OHe⁹⁺ at a bond length of 0.8: a lower bound from the local energy, built term by term

An electron moves around two fixed nuclei on the z axis: A, of charge 8, at z = −0.4, and B, of charge 2, at z = 0.4. Its distances are a from A and b from B. E is the ground-state energy. In atomic units, without the constant Coulomb energy between A and B,
  H = −∇²/2 + V, with V = −8/a − 2/b.
A large variational calculation gives E ≈ −34.5061 (computed), and the continuum starts at 0. The task is to prove a lower bound without a basis set.

The configurations are |a − b| ≤ 0.8 ≤ a + b. Let c = (a² + b² − 0.64)/(2ab), the cosine of the angle between the directions to A and B. The lowest state is unique and has no nodes, so it is a function of a and b. With Δ = ∇²,
  |∇a|² = 1, |∇b|² = 1, ∇a·∇b = c, Δa = 2/a, Δb = 2/b.

The local energy of φ = exp(−S) is
  W = Hφ/φ = V + ΔS/2 − |∇S|²/2.
For any state ψ of this form, integration by parts gives ⟨ψ|H − W|ψ⟩ = ∫|∇ψ − ψ∇φ/φ|²/2 ≥ 0, so E ≥ inf W (Barta's inequality). Here S must be finite inside the region. It may have cusps, but no kink across a surface, which would add a delta function to W. W is concave in the coefficients of S, so optimizing them is a convex problem with one constraint for each configuration, and only a few constraints are active. Adding a multiple of f to S changes W at the rate Δf/2 − ∇S·∇f. It can raise the best bound by at most its coefficient times the sum of these rates, weighted by the active constraints' Lagrange multipliers. Limits are for ε → 0⁺. Where W diverges, the constraint is that its leading coefficient is not negative, and the rates are those of that coefficient. The rates use the printed coefficients. Multipliers and optimized values are only computed. The multipliers add up to 1, apart from those where W diverges, and negligible ones are left out. “Proved” means that W ≥ the bound, with its denominators cleared, was verified rigorously for all configurations by Bernstein subdivision. Proved bounds are rounded down, and the gaps and their percentages come from the bounds and E as printed.

Start with S = αa + βb, for which
  W = (α − 8)/a + (β − 2)/b − α²/2 − β²/2 − αβc.
With β = 2 and α = 8, E ≥ −50 is proved, which leaves a gap of 15 to the computed E.
At the optimum, the active constraints are:
  (1) a = 0.2, b = 1 (on the axis, on the side of A): W = −α²/2 − αβ − β²/2 + 5α + β − 42, multiplier 1
  (2) a = 0.8 + ε, b = ε (at B): εW → β − 2, multiplier 9
  (3) a = ε, b = 0.8 + ε (at A): εW → α − 8, multiplier 5
Constraint (1) lies on a = b − 0.8, where
  W = (β − 2)/b − (α + β)²/2 + 5(α − 8)/(5b − 4).

Each new term comes from a scan of simple ones, with constants sized from the variational wave function. Every candidate in turn is added, with all the coefficients roughly optimized, and one is picked by how much of the gap it closes, with a penalty for a long Δf. The other candidates shown are sampled afterwards, favouring those that gain, but leaving out any that beat it or nearly tie. Pairs of the candidates shown are tried too, though some may be skipped. A pair is kept only if it looks clearly better than those tried that include the term picked and have no tiny coefficient. The search also tries dropping a term that it added earlier, or changing any constant in it. These tries are reported only when they are adopted.

Round 1. About 30 candidates are tried for a term γf, including these:
  f = a²/(0.2 + a), Δf = 6/(0.2 + a) − 6a/(0.2 + a)² + 2a²/(0.2 + a)³.
  f = ab/(0.3 + a + b), Δf = 2a/(b(0.3 + a + b)) + 2b/(a(0.3 + a + b)) + 2c/(0.3 + a + b) − 2a(2 + c)/(0.3 + a + b)² − 2b(2 + c)/(0.3 + a + b)² + 4ab(1 + c)/(0.3 + a + b)³.
  f = a/(0.3 + b), Δf = 2/(a(0.3 + b)) − 2a/(b(0.3 + b)²) − 2c/(0.3 + b)² + 2a/(0.3 + b)³.
  f = b²/(2 + b), Δf = 6/(2 + b) − 6b/(2 + b)² + 2b²/(2 + b)³.
One more from the sample is left out, because its weighted sum of rates is unreliable.
With all the coefficients optimized again:
  f | rates at (1), (2), (3) | weighted sum | best γ | bound
  a²/(0.2 + a) | −3.1, 0, 0 | −3.1 | no gain (meaning under about 1% of what is left to gain)
  ab/(0.3 + a + b) | −3.5, 0.73, 0.73 | 6.7 | 3.2 | −36.1
  a/(0.3 + b) | −3.3, −8.9, 0.91 | −79 | −0.64 | −46.5
  b²/(2 + b) | −4.9, 0, 0 | −4.9 | no gain
Keep ab/(0.3 + a + b), so that S = αa + βb + γab/(0.3 + a + b).
With γ = 3.1, β = 0.09 and α = 6.1, E ≥ −36.2 is proved, which leaves a gap of 1.7.
At the optimum, the active constraints are:
  (1) a = 0.13, b = 0.93 (on the axis, on the side of A): multiplier 0.48
  (2) a = 0.09, b = 0.71 (between A and B, on the side of A): multiplier 0.38
  (3) a = 0.93, b = 0.13 (on the axis, on the side of B): multiplier 0.14
Constraint (2) lies on a = 0.4 + 0.5ℓ, b = 0.4 − 0.5ℓ for some ℓ, where
  W = −10γ(4 − 5ℓ)/121 − 10γ/11 − 10γ(4 + 5ℓ)/121 + 10(α − 8)/(4 + 5ℓ) + 10γ(4 − 5ℓ)/(11(4 + 5ℓ)) + 10(β − 2)/(4 − 5ℓ) + 10γ(4 + 5ℓ)/(11(4 − 5ℓ)) − (α − β + γ(4 − 5ℓ)/11 − γ(4 + 5ℓ)/11)²/2.

Round 2. About 25 candidates are tried for a term δf, including these:
  f = ln(0.05 + a), Δf = 2/(a(0.05 + a)) − 1/(0.05 + a)².
  f = (a − b)⁵, Δf = 10(a − b)⁴/a − 10(a − b)⁴/b + 40(1 − c)(a − b)³.
  f = ln(0.05 + a²), Δf = 6/(0.05 + a²) − 4a²/(0.05 + a²)².
  f = b²/(2 + b).
  f = (a − b)³, Δf = −6a²/b + 30a + 6b²/a − 30b − 12ac + 12bc.
  f = ln(2 + a² + b²), Δf = 4(166 + 25a² + 25b²)/(25(2 + a² + b²)²).
  f = ln(0.2 + b²), Δf = 6/(0.2 + b²) − 4b²/(0.2 + b²)².
With all the coefficients optimized again:
  f | rates at (1), (2), (3) | weighted sum | best δ | bound
  ln(0.05 + a) | −18, −1.6, −7.8 | −10 | −0.027 | −35.91
  (a − b)⁵ | 13.6, −13.8, −13.6 | −0.62 | no gain
  ln(0.05 + a²) | 5.4, 23, −15 | 9.2 | 0.10 | −35.55
  b²/(2 + b) | −3.65, 4.37, 0.354 | −0.042 | no gain
  (a − b)³ | 12.7, −14.1, −12.7 | −1.0 | −0.12 | −36.08
  ln(2 + a² + b²) | −4.2, 6.1, −4.2 | −0.29 | −0.39 | −36.04
  ln(0.2 + b²) | −13, 18, 3.3 | 1.1 | 0.14 | −36.04
Keep ln(0.05 + a²), so that S = αa + βb + γab/(0.3 + a + b) + δ ln(0.05 + a²).
With δ = 0.1, γ = 3.05, β = 0.03 and α = 5.783, E ≥ −35.58 is proved, which leaves a gap of 1.1.
At the optimum, the active constraints are:
  (1) a = 0.216, b = 1.016 (on the axis, on the side of A): multiplier 0.531
  (2) a = 0.091, b = 0.709 (between A and B, on the side of A): multiplier 0.39
  (3) a = 0.9, b = 0.1 (on the axis, on the side of B): multiplier 0.07
  (4) a = 0.008, b = 0.792 (between A and B, on the side of A): multiplier 0.009

Round 3. About 25 candidates are tried for a term ηf, including these:
  f = ln(0.2 + ab), Δf = 2a/(b(0.2 + ab)) + 2b/(a(0.2 + ab)) + 2c/(0.2 + ab) − a²/(0.2 + ab)² − b²/(0.2 + ab)² − 2abc/(0.2 + ab)².
  f = ln(0.2 + b²).
  f = ln(0.2 + a), Δf = 2/(a(0.2 + a)) − 1/(0.2 + a)².
  f = 1/(a² + b²), Δf = −12/(a² + b²)² + 8a²/(a² + b²)³ + 8b²/(a² + b²)³ + 16abc/(a² + b²)³.
  f = (a − b)⁵.
  f = (a − b)³.
With all the coefficients optimized again:
  f | rates at (1), (2), (3), (4) | weighted sum | best η | bound
  ln(0.2 + ab) | −14, 5.3, 1.2, 440 | −1.3 | −0.32 | −35.23
  ln(0.2 + b²) | −12.4, 17.9, 6.17, 17.0 | 0.98 | 0.16 | −35.44
  ln(0.2 + a) | −11.3, 5.13, −6.72, 551 | 0.49 | 0.049 | −35.53
  1/(a² + b²) | 17, −48, 22, −37 | −8.5 | −0.020 | −35.39
  (a − b)⁵ | 7.5, −14, −18, 180 | −1.1 | no gain
  (a − b)³ | 7.0, −14, −17, 190 | −1.2 | −0.076 | −35.49
Keep ln(0.2 + ab), so that S = αa + βb + γab/(0.3 + a + b) + δ ln(0.05 + a²) + η ln(0.2 + ab).
With η = −0.31, δ = 0.035, γ = 4.43, β = 0.14 and α = 6.024, E ≥ −35.25 is proved, which leaves a gap of 0.74.
At the optimum, the active constraints are:
  (1) a = 0.194, b = 0.994 (on the axis, on the side of A): multiplier 0.5
  (2) a = 0.116, b = 0.684 (between A and B, on the side of A): multiplier 0.41
  (3) a = 0.89, b = 0.09 (on the axis, on the side of B): multiplier 0.05
  (4) a = 0.013, b = 0.813 (on the axis, on the side of A): multiplier 0.02
  (5) a = 1/ε, b = 1/ε + 0.8 (far away, on the axis, on the side of A): W → −α²/2 − αβ − αγ/2 − β²/2 − βγ/2 − γ²/8, multiplier 0.02

Round 4. About 20 candidates are tried for a term ζf, including these:
  f = ln(0.05 + ab), Δf = 2a/(b(0.05 + ab)) + 2b/(a(0.05 + ab)) + 2c/(0.05 + ab) − a²/(0.05 + ab)² − b²/(0.05 + ab)² − 2abc/(0.05 + ab)².
  f = (a − b)³.
  f = b²/(2 + b).
  f = a²/(0.2 + a).
  f = (a − b)⁵.
  f = ln(0.05 + a).
The rates are left out, because not all their weighted sums are reliable.
With all the coefficients optimized again:
  f | best ζ | bound
  ln(0.05 + ab) | 0.041 | −35.18
  (a − b)³ | no gain
  b²/(2 + b) | −0.13 | −35.20
  a²/(0.2 + a) | −0.16 | −35.22
  (a − b)⁵ | 0.0077 | −35.22
  ln(0.05 + a) | 0.0090 | −35.21
Some of their pairs, including the one that looked best, as ζf + κg:
  f | g | best ζ, κ | bound
  b²/(2 + b) | ln(0.05 + a) | −0.26, 0.017 | −35.17
  (a − b)³ | b²/(2 + b) | −0.028, −0.30 | −35.18
  (a − b)³ | (a − b)⁵ | −0.48, 0.28 | −35.02
  ln(0.05 + ab) | b²/(2 + b) | 0.034, −0.15 | −35.16
Keep (a − b)³ and (a − b)⁵, so that S = αa + βb + γab/(0.3 + a + b) + δ ln(0.05 + a²) + η ln(0.2 + ab) + ζ(a − b)³ + κ(a − b)⁵.
With κ = 0.3, ζ = −0.5, η = −0.3, δ = 0.05, γ = 4.49, β = −0.3 and α = 6.282, E ≥ −35.04 is proved, which leaves a gap of 0.53.

In all, S = 6.282a − 0.3b + 4.49ab/(0.3 + a + b) + 0.05 ln(0.05 + a²) − 0.3 ln(0.2 + ab) − 0.5(a − b)³ + 0.3(a − b)⁵
gives E ≥ −35.04. The gap is 3.4% of the first one, and 1.5% of the binding energy. Optimized, all the terms give −35.02, and leaving out one that was added earlier would give:
  without ab/(0.3 + a + b): −36.34
  without ln(0.05 + a²): −35.36
  without ln(0.2 + ab): −35.28
  without (a − b)³: −35.22